Raising a lower bound with cutting planes, one fixed square at a time: 8 electrons in 6 orbitals of performic acid with its O1–C bond stretched to 1.95 Å

Performic acid (CH₂O₃, SMILES O=COO, with its heavy atoms numbered from the left), with its O1–C bond stretched from 1.20 to 1.95 Å. It lies in the xy plane. Bond lengths in Å: C–O3 1.32. We keep 8 electrons in 6 localized RHF/cc-pVDZ orbitals, and freeze the other 24. Filled in the mean field: 1 = σ(O1–C), 2 = s(O1), 3 = pz(O1), 4 = p(O1). Empty: 5 = πz*(C–O3), 6 = σ*(O1–C).

Let a_p and b_p remove an up and a down electron from orbital p, and E_pq = a_p†a_q + b_p†b_q. Then H = Σ h_pq E_pq + ½ Σ (pq|rs) (E_pq E_rs − δ_qr E_ps) is defined by these rounded integrals, with h_pq = h_qp and (pq|rs) = (qp|rs) = (rs|pq). Any others are set to zero. That can drop small repulsion integrals. With that and the rounding, this H is only a model of the active space. Energies are in millihartree.
h11 = −3553, h22 = −5404, h33 = −4675, h44 = −4678, h55 = −2323, h66 = −4377, h12 = −212, h14 = 9, h16 = −773, h24 = 8, h26 = −121, h35 = 320, h46 = 4
(11|11) = 606, (11|22) = 401, (11|33) = 397, (11|44) = 394, (11|55) = 481, (11|66) = 486, (22|22) = 803, (22|33) = 747, (22|44) = 748, (22|55) = 253, (22|66) = 686, (33|33) = 755, (33|44) = 682, (33|55) = 261, (33|66) = 635, (44|44) = 757, (44|55) = 254, (44|66) = 634, (55|55) = 563, (55|66) = 339, (66|66) = 680
(12|12) = 28, (13|13) = 13, (14|14) = 11, (15|15) = 55, (16|16) = 132, (23|23) = 150, (24|24) = 150, (25|25) = 4, (26|26) = 124, (34|34) = 37, (35|35) = 17, (36|36) = 32, (46|46) = 32, (56|56) = 15
(11|12) = 21, (11|14) = −2, (11|16) = −80, (11|26) = 63, (11|35) = 12, (22|14) = −2, (22|16) = 172, (22|26) = −20, (22|35) = −77, (33|12) = 14, (33|14) = −2, (33|16) = 148, (33|24) = −2, (33|26) = 12, (33|35) = −76, (44|12) = 14, (44|14) = −2, (44|16) = 150, (44|24) = −3, (44|26) = 11, (44|35) = −66, (55|12) = 2, (55|16) = −112, (55|26) = 39, (55|35) = 35, (66|12) = 18, (66|14) = −2, (66|16) = 110, (66|24) = −2, (66|26) = 30, (66|35) = −47
(12|16) = 9, (12|26) = 55, (13|15) = 12, (13|23) = 11, (13|25) = −2, (13|36) = 15, (13|56) = −8, (14|24) = 10, (14|46) = 16, (15|23) = 9, (15|25) = −5, (15|36) = −3, (15|56) = −27, (16|26) = −8, (16|35) = −37, (23|25) = −24, (23|36) = 11, (23|56) = −3, (24|46) = 11, (25|56) = 2, (26|35) = 6, (34|45) = −6, (36|56) = −4

E₀ is the lowest energy of this finite-basis H for 8 electrons with total spin 0. ⟨H⟩ is linear in the moments γ_pq = ⟨E_pq⟩ and Γ(pq|rs) = ⟨E_pq E_rs⟩ − δ_qr γ_ps, the spin-free one- and two-electron reduced density matrices (RDMs). As H is real, we can take the state to be real, with γ_pq = γ_qp and Γ(pq|rs) = Γ(rs|pq) = Γ(qp|sr). Minimizing ⟨H⟩ over all values of the moments that meet a chosen set of necessary conditions is a semidefinite program, and gives a lower bound (the variational 2-RDM method, or bootstrap).

Our operators are the excitations E_pq, the triplet excitations M_pq = √6 b_p†a_q, the singlet pairs S_pq = b_q a_p + b_p a_q, the triplet pairs T_pq = √6 a_q a_p, the hole pairs S† and T†, and c_p = √2 a_p and c†. The square roots only clear fractions. Averaging a state over all directions of its spin leaves γ and Γ unchanged, so we always do so, for trial states too. Then γ and Γ determine the averages of our operators' products, through ⟨a_p†a_q⟩ = γ_pq/2, ⟨a_p†b_r†b_s a_q⟩ = [2Γ(pq|rs) + Γ(ps|rq)]/6 and ⟨a_p†a_r†a_s a_q⟩ = [Γ(pq|rs) − Γ(ps|rq)]/6, and the same with a and b exchanged.

The N-representability conditions that we impose are:
- Sum rules, two for the number of electrons and one for the total spin: Σ γ_pp = 8, Σ_r Γ(pq|rr) = 7γ_pq and Σ_r Γ(pr|rq) = −2γ_pq.
- The square O†O has ⟨O†O⟩ ≥ 0 for every real combination O of the operators in a chosen basis, so that their moment matrix ⟨A†B⟩ is positive semidefinite. It has a block for each type of operator, and the constant 1 counts as type E. Complete blocks give the P (S, T), Q (S†, T†) and G (E, M) conditions.

For a cubic operator O, the three-body terms cancel in the anticommutator {O†, O} = O†O + OO†, which we take as its square. So ⟨{O†, O}⟩ ≥ 0 is one more condition on the same moments (Erdahl). Cubic operators in the basis get blocks of their own, with entries ⟨{A†, B}⟩. The blocks Ec and Ma hold the products E_pq c_r (spin 1/2) and M_pq a_r (spin 3/2), and if complete they give the T2 condition. Sc and Ta hold S_pq c_r (spin 1/2) and T_pq a_r (spin 3/2), and give T1. Not all are independent, as S_pq c_r + S_qr c_p + S_rp c_q = 0.

This H is small enough to diagonalize, so we do that first. To make a trial state, we take the main kets of the exact lowest state, and optimize and round their amplitudes. This trial state, which we don't normalize, gives an upper bound. In its kets, pq creates the singlet pair a_p†b_q† + a_q†b_p†, and pp creates a_p†b_p†.
ψ = 200|11 22 33 44⟩ + 45|11 22 35 44⟩ + 36|16 22 35 44⟩ − 24|22 33 44 66⟩ + 15|16 22 33 44⟩ − 12|11 22 44 66⟩ − 12|11 33 44 66⟩ + 12|15 22 36 44⟩ − 12|22 33 44 55⟩ − 11|11 22 33 66⟩ − 8|11 22 44 55⟩ − 6|11 22 33 46⟩ − 6|22 35 44 66⟩ − 5|12 33 44 66⟩ − 4|11 26 35 44⟩ + 4|22 44 55 66⟩ − 3|16 22 44 55⟩ − 2|11 26 33 44⟩ − 2|12 33 44 55⟩ − |11 22 35 46⟩ + |11 23 44 56⟩ + |14 22 35 66⟩
Its energy is U ≈ −21054.954, and its correlation energy, counted from its first ket, is 54. The orbitals hold 1.88, 1.99, 1.83, 1.99, 0.17 and 0.14 electrons. By the gap we mean U minus the lower bound, and by a gain or loss a rise or fall of the lower bound. We also use E₀ to judge our progress and decide when to stop.

We start with every linear and quadratic operator in the basis. The bound is then −21065.90.

Instead of enlarging the basis, we now add cutting planes: single conditions ⟨{O†, O}⟩ ≥ 0, in which O has up to 5 terms with fixed coefficients. The most violated cut on a few operators is the lowest eigenvector of their moment matrix at the minimizer. We also try 1 − θ times that matrix plus θ times the trial state's, which favours an O that nearly annihilates ψ. The eigenvectors are scaled and rounded to integers.

If the square averages to −v at the minimizer and to s in ψ, then moving the minimizer a fraction v/(v + s) of the way to ψ satisfies the cut. So its gain has the ceiling gap × v/(v + s). At each step we search the cubic operators for small sets that give a violated cut, and shortlist up to ten by cheap estimates that use ψ. We make their cuts for θ = 0, 0.5, 0.8 and 0.95, and discard any that the minimizer satisfies. We try the rest by solving again, and keep the best. Those that we show or work through are picked afterwards: the winner, and a random sample that favours cuts from the same set. Choices are made before rounding, and ties or very near ties are broken arbitrarily. Gains, losses and computed bounds follow from the rounded gaps, so a very small gain or loss shows as zero. Moments, matrix entries, weights and other diagnostics are each rounded from unrounded values, so they can disagree in the last digits, or show as zero when small. Numbers are computed in floating point unless they are called proved. Proved bounds are rounded outwards, and the windows between them come from the printed numbers, as do percentages. By the minimizer we mean the optimal moments, taken near their analytic centre if they aren't unique.

The dual solution is a certificate: it writes ⟨H⟩ as the bound plus nonnegative terms, such as weighted squares. A term's slack is its value in ψ, so the slacks add up to the gap and show where the bound, or ψ, falls short. In a tight certificate, an operator's square can therefore have a large weight only if the operator nearly annihilates ψ. A certificate's split into squares isn't unique, so squares that we quote in different places can come from different splits.

Step 1. The gap is 10.95. We try 21 cuts, and show 6.
Terms with most slack, taking at most one from each block: the square of E55 − 0.99 E16 + 0.97 E11 − 2.12 + … with weight 195 has 5.9.
The minimizer has γ55 = 0.200 (0.175 in ψ) and γ66 = 0.166 (0.138 in ψ). For A = S15c6, B = S55c3, C = S56c1 and D = S11c3,
⟨{A†, A}⟩ = 4 − 2γ11 − 2γ55 − 2γ66 + 2Γ(11|55) + Γ(11|66) + 2Γ(15|51) + Γ(55|66) = −0.013
⟨{A†, B}⟩ = 2Γ(15|63) = 0.042, ⟨{B†, B}⟩ = 8 − 4γ33 − 8γ55 + 4Γ(33|55) + 4Γ(55|55) = 0.018
⟨{A†, C}⟩ = −2 + γ11 + γ55 + γ66 − Γ(11|55) − Γ(15|51) + Γ(16|61) − Γ(55|66) − Γ(56|65) = 0.087, ⟨{B†, C}⟩ = 2Γ(13|65) = 0.052, ⟨{C†, C}⟩ = 4 − 2γ11 − 2γ55 − 2γ66 + Γ(11|55) + Γ(11|66) + 2Γ(55|66) + 2Γ(56|65) = 0.20
⟨{A†, D}⟩ = 2Γ(15|36) = −0.14, ⟨{B†, D}⟩ = 4Γ(15|15) = −0.545, ⟨{C†, D}⟩ = −2Γ(15|36) − 2Γ(16|35) = −0.905, ⟨{D†, D}⟩ = 8 − 8γ11 − 4γ33 + 4Γ(11|11) + 4Γ(11|33) = 6.83
In ψ, these entries are 0.0227; 0.0235, 0.047; 0.054, 0.093, 0.196; −0.18, −0.39, −0.765, 6.79.
θ | O | ⟨{O†, O}⟩ | in ψ | ceiling | gain
0 | 7A − 6B − 4C − D | −7.7 | 3.9 | 7.3 | 1.32
0.5 | 13A − 8B − 4C − D | −18 | 4.5 | 8.8 | 1.86
0.8 | 24A − 10B − 6C − D | −46 | 7.6 | 9.4 | 2.04
0.8 | 10 M11a6 + 7 M13a5 + 7 M31a5 + M51a3 | −18 | 2.5 | 9.6 | 1.84
0 | 3 S15c6 − S56c1 | −0.43 | 0.078 | 9.3 | 1.08
0.5 | 11 S55c1 − 8 S56c3 − 7 S66c1 + 2 S55c6 − S33c1 | −30 | 3.6 | 9.8 | 1.50
We keep the square of 24 S15c6 − 10 S55c3 − 6 S56c1 − S11c3. Since S15c6 takes an electron from the nearly empty σ*(O1–C), and its adjoint puts an electron into the nearly full σ(O1–C), both nearly annihilate ψ, and its square averages to only 0.023 there.

Step 2. The gap is 8.91. We try 17 cuts, and show 7.
The minimizer has Γ(11|11) = 1.75 (1.79 in ψ) and Γ(11|33) = 3.43 (3.49 in ψ). For A = S11c5, B = S13c6, C = S16c5 and D = S11c3,
⟨{A†, A}⟩ = 8 − 8γ11 − 4γ55 + 4Γ(11|11) + 4Γ(11|55) = 0.440
⟨{A†, B}⟩ = 2Γ(13|56) = 0.114, ⟨{B†, B}⟩ = 4 − 2γ11 − 2γ33 − 2γ66 + 2Γ(11|33) + Γ(11|66) + 2Γ(13|31) + Γ(33|66) = 0.228
⟨{A†, C}⟩ = −4γ16 + 4Γ(11|16) + 2Γ(16|55) = 0.378, ⟨{B†, C}⟩ = γ35 − Γ(11|35) − Γ(13|51) + Γ(36|65) = 0.008, ⟨{C†, C}⟩ = 4 − 2γ11 − 2γ55 − 2γ66 + Γ(11|55) + 2Γ(11|66) + 2Γ(16|61) + Γ(55|66) = 0.39
⟨{A†, D}⟩ = −4γ35 + 4Γ(11|35) = 1.346, ⟨{B†, D}⟩ = 2γ16 − 2Γ(11|16) + 2Γ(13|36) = −0.457, ⟨{C†, D}⟩ = 2Γ(16|35) = 1.04, ⟨{D†, D}⟩ = 8 − 8γ11 − 4γ33 + 4Γ(11|11) + 4Γ(11|33) = 6.70
In ψ, these entries are 0.439; 0.070, 0.222; 0.306, 0.025, 0.33; 1.366, −0.436, 0.94, 6.79.
θ | O | ⟨{O†, O}⟩ | in ψ | ceiling | gain
0 | 5A − 4B − 2C − D | −2.0 | 0.73 | 6.5 | 0.54
0.8 | 10A − 7B − 3C − 2D | −7.0 | 2.2 | 6.8 | 0.54
0.5 | 4 M61a5 − 3 M11a3 + 3 M31a6 + 2 M65a6 − M61a3 | −1.8 | 0.17 | 8.1 | 0.35
0 | 4 M61a5 + 3 M31a6 − 2 M63a6 + 2 M65a6 − M61a3 | −2.0 | 0.15 | 8.3 | 0.53
0.8 | 11 M61a5 − 7 M63a6 − 3 M61a3 | −5.2 | 1.6 | 6.8 | 0.42
0.5 | 9 M61a5 − 5 M63a6 + 3 M65a6 − 2 M61a3 | −5.3 | 0.59 | 8.0 | 0.49
0.5 | 9 S11c5 − 7 S33c5 − 3 S16c5 − 3 S66c3 − 2 S11c3 | −7.7 | 1.8 | 7.2 | 0.46
We keep the square of 5 S11c5 − 4 S13c6 − 2 S16c5 − S11c3. To see why S11c5 and S11c3 go together, note that S11c5|11 22 35 44⟩ = S11c3|11 22 33 44⟩. These kets have amplitudes 45 and 200 in ψ, so they cancel in S11c5 − 0.23 S11c3. Its square averages to 0.17 in ψ, against 0.44 for S11c5 alone.

Step 3. The gap is 8.37. We try 19 cuts, and show 7.
Slack in each block or other part of the certificate, leaving out any that rounds to zero: E 5.1, M 0.7, S 0.5, S† 0.8, T† 0.4, cuts 0.9.
The minimizer has Γ(55|66) = 0.13 (0.09 in ψ) and Γ(36|56) = −0.013 (−0.024 in ψ; coefficient −8 in ⟨H⟩, counting every term with this moment). For A = M61a5, B = M31a6, C = M61a3, D = M63a6 and F = M15a6,
⟨{A†, A}⟩ = 3γ66 + Γ(11|55) − 2Γ(11|66) − Γ(15|51) − Γ(16|61) − 2Γ(55|66) − Γ(56|65) = 0.2945
⟨{A†, B}⟩ = −3Γ(36|56) = 0.0389, ⟨{B†, B}⟩ = 3γ33 − 2Γ(11|33) + Γ(11|66) − Γ(13|31) − Γ(16|61) − 2Γ(33|66) − Γ(36|63) = 0.027
⟨{A†, C}⟩ = Γ(11|35) − Γ(13|51) − 2Γ(35|66) − Γ(36|65) = 0.9284, ⟨{B†, C}⟩ = −3Γ(36|36) = 0.346, ⟨{C†, C}⟩ = 3γ66 + Γ(11|33) − 2Γ(11|66) − Γ(13|31) − Γ(16|61) − 2Γ(33|66) − Γ(36|63) = 5.068
⟨{A†, D}⟩ = Γ(13|56) − Γ(16|53) = 0.1023, ⟨{B†, D}⟩ = −3Γ(13|63) = −0.0345, ⟨{C†, D}⟩ = Γ(13|36) − Γ(16|33) + 3Γ(16|66) = −0.552, ⟨{D†, D}⟩ = 3γ66 − Γ(33|66) − 2Γ(36|63) − 3Γ(66|66) = 0.3551
⟨{A†, F}⟩ = 3Γ(16|16) = −0.816, ⟨{B†, F}⟩ = −3Γ(13|15) = −0.066, ⟨{C†, F}⟩ = 0, ⟨{D†, F}⟩ = −Γ(15|36) − 2Γ(16|35) = −0.919, ⟨{F†, F}⟩ = 3γ11 − 2Γ(11|55) − 2Γ(11|66) − Γ(15|51) − Γ(16|61) + Γ(55|66) − Γ(56|65) = 5.09
In ψ, these entries are 0.32936; 0.07335, 0.0382; 1.0228, 0.2934, 5.052; 0.0580, −0.0259, −0.581, 0.3497; −0.644, −0.073, 0, −0.854, 5.05.
θ | O | ⟨{O†, O}⟩ | in ψ | ceiling | gain
0 | 8A + 5B − 2C − 2D + F | −4.3 | 2.4 | 5.4 | 0.32
0.5 | 11A + 6B − 4D − 3C + F | −7.6 | 2.9 | 6.1 | 0.37
0.8 | 19A − 9D − 5C + F + B | −10 | 3.2 | 6.3 | 0.25
0.95 | 25A − 13D − 8B − 6C + F | −3.2 | 3.8 | 3.8 | 0.01
0 | 10 M31a5 + 6 M13a5 − 6 M33a6 − 2 M35a6 + M51a3 | −11 | 1.1 | 7.6 | 0.69
0.5 | 13 M31a5 − 9 M33a6 − 3 M35a6 + M51a3 | −11 | 1.7 | 7.2 | 0.55
0 | 8 S55c1 − 6 S56c3 − 4 S66c1 − S33c1 + S55c6 | −8.4 | 2.8 | 6.3 | 0.50
We keep the square of 10 M31a5 + 6 M13a5 − 6 M33a6 − 2 M35a6 + M51a3. Note that (M33a6)†|11 22 35 44⟩ = −(M35a6)†|11 22 33 44⟩. These kets have amplitudes 45 and 200 in ψ, so they cancel in the adjoint of M33a6 + 0.23 M35a6. Its square averages to 0.29 in ψ, against 0.56 for M33a6 alone.

Step 4. The gap is 7.68. We try 19 cuts, and show 9.
Terms with most slack: the square of E16 − 0.95 E55 − 0.82 E11 + 1.91 + … with weight 191 has 4.4.
The minimizer has Γ(33|66) = 0.24 (0.18 in ψ). For A = M31a6, B = M11a5 and C = M61a5,
⟨{A†, A}⟩ = 3γ33 − 2Γ(11|33) + Γ(11|66) − Γ(13|31) − Γ(16|61) − 2Γ(33|66) − Γ(36|63) = 0.016
⟨{A†, B}⟩ = −2Γ(13|65) − Γ(15|63) = −0.107, ⟨{B†, B}⟩ = 3γ11 − 3Γ(11|11) − Γ(11|55) − 2Γ(15|51) = 0.375
⟨{A†, C}⟩ = −3Γ(36|56) = 0.034, ⟨{B†, C}⟩ = 3γ16 − 3Γ(11|16) − Γ(15|56) − 2Γ(16|55) = −0.30, ⟨{C†, C}⟩ = 3γ66 + Γ(11|55) − 2Γ(11|66) − Γ(15|51) − Γ(16|61) − 2Γ(55|66) − Γ(56|65) = 0.32
In ψ, these entries are 0.0382; −0.1048, 0.342; 0.0734, −0.266, 0.33.
θ | O | ⟨{O†, O}⟩ | in ψ | ceiling | gain
0 | 5A + 3B + 2C | −1.1 | 0.49 | 5.3 | 0.13
0.5 | 4A + 2B + C | −0.56 | 0.16 | 6.0 | 0.14
0.8 | 7A + 3B + C | −1.3 | 0.31 | 6.2 | 0.12
0.8 | 12 M61a5 − 9 M11a3 + 9 M31a6 + 5 M11a5 − 3 M61a3 | −18 | 1.0 | 7.3 | 0.53
0 | 5 M13a6 + 4 M31a6 − 3 M11a3 + 2 M61a5 + M15a6 | −1.5 | 0.76 | 5.1 | 0.18
0.8 | 7 M11a3 − 7 M61a5 + 2 M61a3 | −3.5 | 0.73 | 6.4 | 0.29
0 | 6 S15c6 + 5 S11c5 + 3 S16c3 − S11c3 | −1.9 | 0.62 | 5.8 | 0.20
0.95 | 13 S15c6 − 2 S66c3 − S66c5 | −2.0 | 0.74 | 5.6 | 0.08
0.5 | 20 S55c1 + 13 S35c6 − 7 S56c3 + 5 S55c6 − 2 S33c1 | −21 | 6.7 | 5.8 | 0.09
We keep the square of 12 M61a5 − 9 M11a3 + 9 M31a6 + 5 M11a5 − 3 M61a3. Note that M61a5|11 22 35 44⟩ = M61a3|11 22 33 44⟩. These kets have amplitudes 45 and 200 in ψ, so they cancel in M61a5 − 0.23 M61a3. Its square averages to 0.13 in ψ, against 0.33 for M61a5 alone.

Step 5. The gap is 7.15. We try 13 cuts, and show 4.
The minimizer has γ66 = 0.162 (0.138 in ψ) and Γ(11|55) = 0.233 (0.252 in ψ). For A = S15c6 and B = S16c5,
⟨{A†, A}⟩ = 4 − 2γ11 − 2γ55 − 2γ66 + 2Γ(11|55) + Γ(11|66) + 2Γ(15|51) + Γ(55|66) = 0.0115
⟨{A†, B}⟩ = −2 + γ11 + γ55 + γ66 − Γ(11|55) − Γ(11|66) − Γ(15|51) − Γ(16|61) + Γ(56|65) = −0.078, ⟨{B†, B}⟩ = 4 − 2γ11 − 2γ55 − 2γ66 + Γ(11|55) + 2Γ(11|66) + 2Γ(16|61) + Γ(55|66) = 0.34
In ψ, these entries are 0.0227; −0.0765, 0.327.
θ | O | ⟨{O†, O}⟩ | in ψ | ceiling | gain
0 | 4A + B | −0.10 | 0.078 | 4.0 | 0.09
0.8 | 6 M11a6 + 2 M31a5 + M33a6 | −0.54 | 0.24 | 5.0 | 0.16
0 | 5 M11a6 + 2 M31a5 − M55a6 | −0.49 | 0.20 | 5.1 | 0.18
0.95 | 4 S56c1 + 3 S16c5 | −0.10 | 0.078 | 4.0 | 0.09
We keep the square of 5 M11a6 + 2 M31a5 − M55a6.

Step 6. The gap is 6.97. We try 20 cuts, and show 7.
The minimizer has γ66 = 0.160 (0.138 in ψ). For A = S66c1, B = S55c1 and C = S44c1,
⟨{A†, A}⟩ = 8 − 4γ11 − 8γ66 + 4Γ(11|66) + 4Γ(66|66) = 0.053
⟨{A†, B}⟩ = 4Γ(56|56) = 0.0865, ⟨{B†, B}⟩ = 8 − 4γ11 − 8γ55 + 4Γ(11|55) + 4Γ(55|55) = 0.132
⟨{A†, C}⟩ = 4Γ(46|46) = −0.452, ⟨{B†, C}⟩ = 4Γ(45|45) = 0.01, ⟨{C†, C}⟩ = 8 − 4γ11 − 8γ44 + 4Γ(11|44) + 4Γ(44|44) = 7.40
In ψ, these entries are 0.093; 0.0646, 0.144; −0.35, 0, 7.47.
θ | O | ⟨{O†, O}⟩ | in ψ | ceiling | gain
0 | 13A − 7B + C | −4.8 | 9.4 | 2.36 | 0.04
0.5 | 14A − 8B + C | −6.0 | 11 | 2.46 | 0.05
0.8 | 15A − 9B + C | −7.1 | 12 | 2.59 | 0.05
0.95 | 10 M61a5 + 5 M51a6 − 4 M13a6 + 3 M11a5 − 2 M61a3 | −2.6 | 2.5 | 3.6 | 0.09
0 | 5 S11c5 − 4 S55c3 + 3 S16c3 − 3 S16c5 − S11c3 | −1.8 | 0.52 | 5.4 | 0.21
0.8 | 12 S55c1 − 11 S56c3 − 3 S66c1 + 2 S55c6 − S33c1 | −2.2 | 1.9 | 3.7 | 0.03
0.95 | 16 S66c1 − 12 S55c1 + S44c1 − S55c6 | −11 | 11 | 3.5 | 0.06
We keep the square of 5 S11c5 − 4 S55c3 + 3 S16c3 − 3 S16c5 − S11c3.

Step 7. The gap is 6.76. We try 18 cuts, and show 7.
The minimizer has γ66 = 0.163 (0.138 in ψ). For A = S66c1, B = S55c1 and C = S44c1,
⟨{A†, A}⟩ = 8 − 4γ11 − 8γ66 + 4Γ(11|66) + 4Γ(66|66) = 0.046
⟨{A†, B}⟩ = 4Γ(56|56) = 0.086, ⟨{B†, B}⟩ = 8 − 4γ11 − 8γ55 + 4Γ(11|55) + 4Γ(55|55) = 0.125
⟨{A†, C}⟩ = 4Γ(46|46) = −0.437, ⟨{B†, C}⟩ = 4Γ(45|45) = 0.01, ⟨{C†, C}⟩ = 8 − 4γ11 − 8γ44 + 4Γ(11|44) + 4Γ(44|44) = 7.38
In ψ, these entries are 0.093; 0.0646, 0.144; −0.35, 0, 7.47.
θ | O | ⟨{O†, O}⟩ | in ψ | ceiling | gain
0 | 13A − 7B + C | −5.9 | 9.4 | 2.61 | 0.04
0.5 | 14A − 8B + C | −7.3 | 11 | 2.70 | 0.05
0.8 | 15A − 9B + C | −8.7 | 12 | 2.84 | 0.05
0.5 | 10 M61a5 + 4 M51a6 − 4 M63a6 + 3 M11a5 − 2 M61a3 | −1.8 | 1.4 | 3.8 | 0.09
0 | 13 S11c5 + 8 S56c1 + 5 S16c3 − 4 S66c3 − 3 S11c3 | −4.3 | 4.7 | 3.2 | 0.07
0 | 11 S15c6 − 4 S56c1 + 2 S15c2 + S66c3 | −1.3 | 0.32 | 5.4 | 0.14
0.95 | 19 S15c6 − 6 S56c1 + 2 S56c2 + 2 S66c3 | −3.7 | 0.46 | 6.0 | 0.12
We keep the square of 11 S15c6 − 4 S56c1 + 2 S15c2 + S66c3.

Step 8. The gap is 6.62. We try 14 cuts, and show 5.
The minimizer has γ66 = 0.161 (0.138 in ψ). For A = S66c1, B = S55c1 and C = S22c1,
⟨{A†, A}⟩ = 8 − 4γ11 − 8γ66 + 4Γ(11|66) + 4Γ(66|66) = 0.038
⟨{A†, B}⟩ = 4Γ(56|56) = 0.0861, ⟨{B†, B}⟩ = 8 − 4γ11 − 8γ55 + 4Γ(11|55) + 4Γ(55|55) = 0.12
⟨{A†, C}⟩ = 4Γ(26|26) = −0.415, ⟨{B†, C}⟩ = 4Γ(25|25) = −0.038, ⟨{C†, C}⟩ = 8 − 4γ11 − 8γ22 + 4Γ(11|22) + 4Γ(22|22) = 7.38
In ψ, these entries are 0.093; 0.065, 0.144; −0.38, 0, 7.46.
θ | O | ⟨{O†, O}⟩ | in ψ | ceiling | gain
0 | 14A − 8B + C | −7.8 | 10 | 2.90 | 0.09
0.5 | 15A − 9B + C | −9.4 | 11 | 3.1 | 0.09
0.8 | 15 M53a5 + 10 M61a5 + 2 M11a5 + 2 M51a6 − 2 M61a3 | −1.8 | 0.85 | 4.5 | 0.01
0.8 | 3 M63a5 + M53a6 | −0.24 | 0.18 | 3.8 | 0.08
0.95 | 17 S66c1 − 9 S55c1 + S22c1 + S44c1 | −20 | 8.9 | 4.6 | 0.24
We keep the square of 17 S66c1 − 9 S55c1 + S22c1 + S44c1. Since S66c1 takes an electron from the nearly empty σ*(O1–C), and its adjoint puts an electron into the nearly full σ(O1–C), both nearly annihilate ψ, and its square averages to only 0.093 there.

Step 9. The gap is 6.38. We try 19 cuts, and show 6.
The minimizer has Γ(55|66) = 0.13 (0.09 in ψ) and Γ(11|16) = 0.262 (0.228 in ψ; coefficient −160 in ⟨H⟩). For A = M61a5, B = M63a6, C = M11a5 and D = M61a3,
⟨{A†, A}⟩ = 3γ66 + Γ(11|55) − 2Γ(11|66) − Γ(15|51) − Γ(16|61) − 2Γ(55|66) − Γ(56|65) = 0.3786
⟨{A†, B}⟩ = Γ(13|56) − Γ(16|53) = 0.0806, ⟨{B†, B}⟩ = 3γ66 − Γ(33|66) − 2Γ(36|63) − 3Γ(66|66) = 0.432
⟨{A†, C}⟩ = 3γ16 − 3Γ(11|16) − Γ(15|56) − 2Γ(16|55) = −0.342, ⟨{B†, C}⟩ = 0, ⟨{C†, C}⟩ = 3γ11 − 3Γ(11|11) − Γ(11|55) − 2Γ(15|51) = 0.42
⟨{A†, D}⟩ = Γ(11|35) − Γ(13|51) − 2Γ(35|66) − Γ(36|65) = 1.0597, ⟨{B†, D}⟩ = Γ(13|36) − Γ(16|33) + 3Γ(16|66) = −0.6554, ⟨{C†, D}⟩ = −Γ(15|36) − 2Γ(16|35) = −0.929, ⟨{D†, D}⟩ = 3γ66 + Γ(11|33) − 2Γ(11|66) − Γ(13|31) − Γ(16|61) − 2Γ(33|66) − Γ(36|63) = 4.873
In ψ, these entries are 0.3294; 0.0580, 0.350; −0.266, 0, 0.34; 1.023, −0.581, −0.854, 5.05.
θ | O | ⟨{O†, O}⟩ | in ψ | ceiling | gain
0 | 13A − 7B + 4C − 3D | −2.4 | 1.8 | 3.6 | 0.10
0.5 | 13A − 7B + 3C − 3D | −2.0 | 1.2 | 4.0 | 0.08
0.95 | 9A − 5B + 2C − 2D | −0.75 | 0.58 | 3.6 | 0.06
0.5 | 21 M61a5 − 9 M63a6 − 5 M61a3 + 4 M11a5 + M15a6 | −7.8 | 3.8 | 4.3 | 0.13
0.8 | 18 M11a6 + 8 M31a5 − 3 M53a6 + 2 M51a5 − M35a6 | −2.9 | 1.8 | 3.9 | 0.06
0.8 | 10 S56c3 − 9 S55c1 − 7 S15c3 − 2 S55c6 + 2 S66c1 | −2.4 | 1.9 | 3.6 | 0.04
We keep the square of 21 M61a5 − 9 M63a6 − 5 M61a3 + 4 M11a5 + M15a6.

With 9 cuts, the bound is −21061.20 and the gap is 6.25. We stop here, because our limited search finds no candidate that gains much, though a wider one might. These are the cuts' weights in the final certificate, and what each is now worth:
step | gain when added | weight now | loss if removed now
1 | 2.04 | 0 | 0.00
2 | 0.54 | 0 | 0.00
3 | 0.69 | 0.13 | 1.36
4 | 0.53 | 0.040 | 0.33
5 | 0.18 | 0 | 0.00
6 | 0.21 | 0.24 | 0.28
7 | 0.14 | 0.29 | 0.36
8 | 0.24 | 0.028 | 0.33
9 | 0.13 | 0.025 | 0.13
Putting the cuts' terms into the basis instead (28 more operators), so that the solver can choose the coefficients, leaves a gap of 5.94.

For comparison, we can always take the most violated cut that we find, with θ = 0. To offset the factors √6, we divide the violations in blocks Ma and Ta by 1.5 before comparing them. That gives these cuts and gaps: 7 S55c1 − 5 S56c3 − 5 S66c1 − S33c1 + S55c6 → 9.80; 4 S11c5 − 3 S33c5 − 2 S16c5 − 2 S66c3 − S11c3 → 8.50; 13 S55c1 − 11 S66c1 − 7 S56c3 + 2 S55c6 − S44c1 → 8.30; 6 S15c6 + 5 S11c5 + 3 S16c3 − S11c3 → 7.61; 6 S33c5 + 4 S66c3 + 3 S16c3 − 2 S56c1 + S66c5 → 7.49; 9 S55c3 − 8 S11c5 − 5 S16c3 + 5 S16c5 + 2 S11c3 → 7.37; 7 S55c1 − 7 S56c3 − 3 S13c5 − S33c1 + S55c6 → 7.29; 14 S66c1 − 8 S55c1 − 3 S35c1 + S33c1 + S44c1 → 7.21; 4 S15c3 + 3 S36c5 − 3 S56c3 − 2 S13c5 + 2 S55c1 → 7.13. After as many cuts, the search above had 6.25.

Completing every cubic block would leave a gap of 1.522.

The sum-of-squares certificate for the conditions that we chose, rounded to rational numbers and verified in exact arithmetic, proves E₀ ≥ −21061.20.

With the trial state, we have proved −21061.20 ≤ E₀ ≤ −21054.95, a window of 6.25, or 12% of ψ's correlation energy. Our earlier diagonalization gave E₀ ≈ −21055.20, so the lower bound is off by 6.00 and the upper by 0.25.